A Peierls distortion of the extended Hubbard model on the stub chain at n = 1

Spin-½ electrons move on an infinite one-dimensional lattice with sites A, B, C, D, E and F in each cell. Each cell's bonds, with the far end's cell offset in brackets, are of two types:
  α (backbone): A–B, B–D, D–E, E–A(1), with t = 1, V = 0.5
  β (stubs): A–C, D–F, with t = 0.7, V = 0.35
Coordination numbers are 3 for A and D, 2 for B and E, and 1 for C and F.

  H = Σ_bonds [−t T_ij + V q_i q_j] + Σ_sites (U/2) q_i²,

with T_ij = Σ_σ (c†_iσ c_jσ + h.c.) and q_i = n_i − 1. Here U = 4. There is n = 1 electron per site, and e is the ground-state energy per site. A static distortion multiplies t by 1 + u on A–B and B–D, and by 1 − u on D–E and E–A(1), at an elastic cost Ku² per site, with |u| ≤ 1. For which K does the minimum of Φ = e(u) + Ku² provably lie at u ≠ 0, and where?

Bounds on e, Φ and |u| are rounded outwards (lower ones down, upper ones up), and the limits on K down. Gaps come from the printed numbers.

Lower bounds come from Anderson's argument. In a symmetry-averaged state equivalent terms have equal means, so one cell of H has the same mean as any cluster operator h with the same total coefficient for each type of term. That mean is at least the lowest level of h over all particle numbers. The equivalent sites are A ~ D, B ~ E and C ~ F. At u ≠ 0 only the symmetries that keep the distortion count, so some types split. The coefficients are optimized on the sites B0 D0 E0 F0, and then on A0 B0 D0 E0 F0 A1 B1, there with T_ij and S_i·S_j allowed on further pairs (S_i the spin at i), in 4 s a point. Sites are named by position, so B1 is site B of cell 1. Upper bounds are from matrix-product states of bond dimension up to 56. The gap between the two is given relative to the energy 0.4829 that the undistorted trial state gains over uncorrelated sites, filled at random so as to minimize just the on-site terms. These have energy 0.

At u = 0, with sites numbered from 1 as listed, the coefficients on four sites round to
  h = −4(T_12 + T_23)/2 − 1.4 T_24 + 4 q_2² + 4(q_1² + q_3²)/2 + 4 q_4² + 2(q_1 q_2 + q_2 q_3)/2 + 0.7 q_2 q_4.
With 0, 1, 2, … electrons the lowest levels are about 14.70, 6.08, 0.58, −2.38, −3.653, −2.38, 0.58, 6.08, 14.70. The proved minimum gives e ≥ −3.6526/6 ≥ −0.6088.

At u = 0.5, the coefficients on four sites round to
  h = −3 T_12 − T_23 − 1.4 T_24 + 4 q_2² + 2 q_1² + 4 q_4² + 2 q_3² + q_1 q_2 + q_2 q_3 + 0.7 q_2 q_4.
The levels are about 14.70, 5.83, 0.18, −2.77, −4.457, −2.77, 0.18, 5.83, 14.70. The proved minimum gives e ≥ −4.4568/6 = −0.7428.

The table's other lower bounds, including all those on 7 sites, come from separate certificates that are not shown. Unless stated otherwise, what follows uses the better lower bound in each row.
u | lower bound, 4 sites | lower bound, 7 sites | upper bound | gap
0 | −0.6088 | −0.5060 | −0.4829 | 4.8%
0.1 | −0.6153 | −0.5158 | – | –
0.2 | −0.6339 | −0.5246 | −0.4938 | 6.4%
0.3 | −0.6628 | −0.5370 | −0.5074 | 6.1%
0.4 | −0.6997 | −0.5535 | −0.5261 | 5.7%
0.5 | −0.7428 | −0.5747 | −0.5499 | 5.1%
0.6 | −0.7910 | −0.6018 | −0.5784 | 4.8%
0.8 | −0.8990 | −0.6707 | −0.6476 | 4.8%
1 | −1.0192 | −0.7531 | – | –

The lattice distorts if some trial state has Φ below the lower bound at u = 0:
  u = 0.2: −0.4938 is too high
  u = 0.3: (−0.5060 + 0.5074)/0.3² proves it for K < 0.015
  u = 0.4: (−0.5060 + 0.5261)/0.4² proves it for K < 0.125
  u = 0.5: (−0.5060 + 0.5499)/0.5² proves it for K < 0.175
  u = 0.6: (−0.5060 + 0.5784)/0.6² proves it for K < 0.201
  u = 0.8: (−0.5060 + 0.6476)/0.8² proves it for K < 0.221
So u ≠ 0 for every K < 0.221. The bound from four sites would reach K < 0.060. If the trial energy at u = 0 were exact, the limit would be 0.272.

A symmetry reverses u, and e is concave in u since H is linear in it. So between grid points e lies above the chords of the lower bounds. At K = 0.18 the best trial state has Φ ≤ −0.6476 + 0.18 × 0.8² ≤ −0.5324.
range of u | slope of the chord | Φ is at least | verdict
0 to 0.1 | −0.098 | −0.5140 | excluded
0.1 to 0.2 | −0.088 | −0.5174 | excluded
0.2 to 0.3 | −0.124 | −0.5208 | excluded
0.3 to 0.4 | −0.165 | −0.5247 | excluded
0.4 to 0.5 | −0.212 | −0.5297 | excluded
0.5 to 0.6 | −0.271 | −0.5370 | possible
0.6 to 0.8 | −0.3445 | −0.5555 | possible
0.8 to 1 | −0.412 | −0.5731 | possible
Solving for the crossings, and rounding outwards, leaves 0.53 ≤ |u| ≤ 1.

At K = 0.12, u = 0.8 gives Φ ≤ −0.5708, which leaves 0.66 ≤ |u| ≤ 1. At K = 0.4, u = 0 gives Φ ≤ −0.4829, which leaves |u| ≤ 0.46. At K = 1, u = 0 gives Φ ≤ −0.4829, which leaves |u| ≤ 0.21.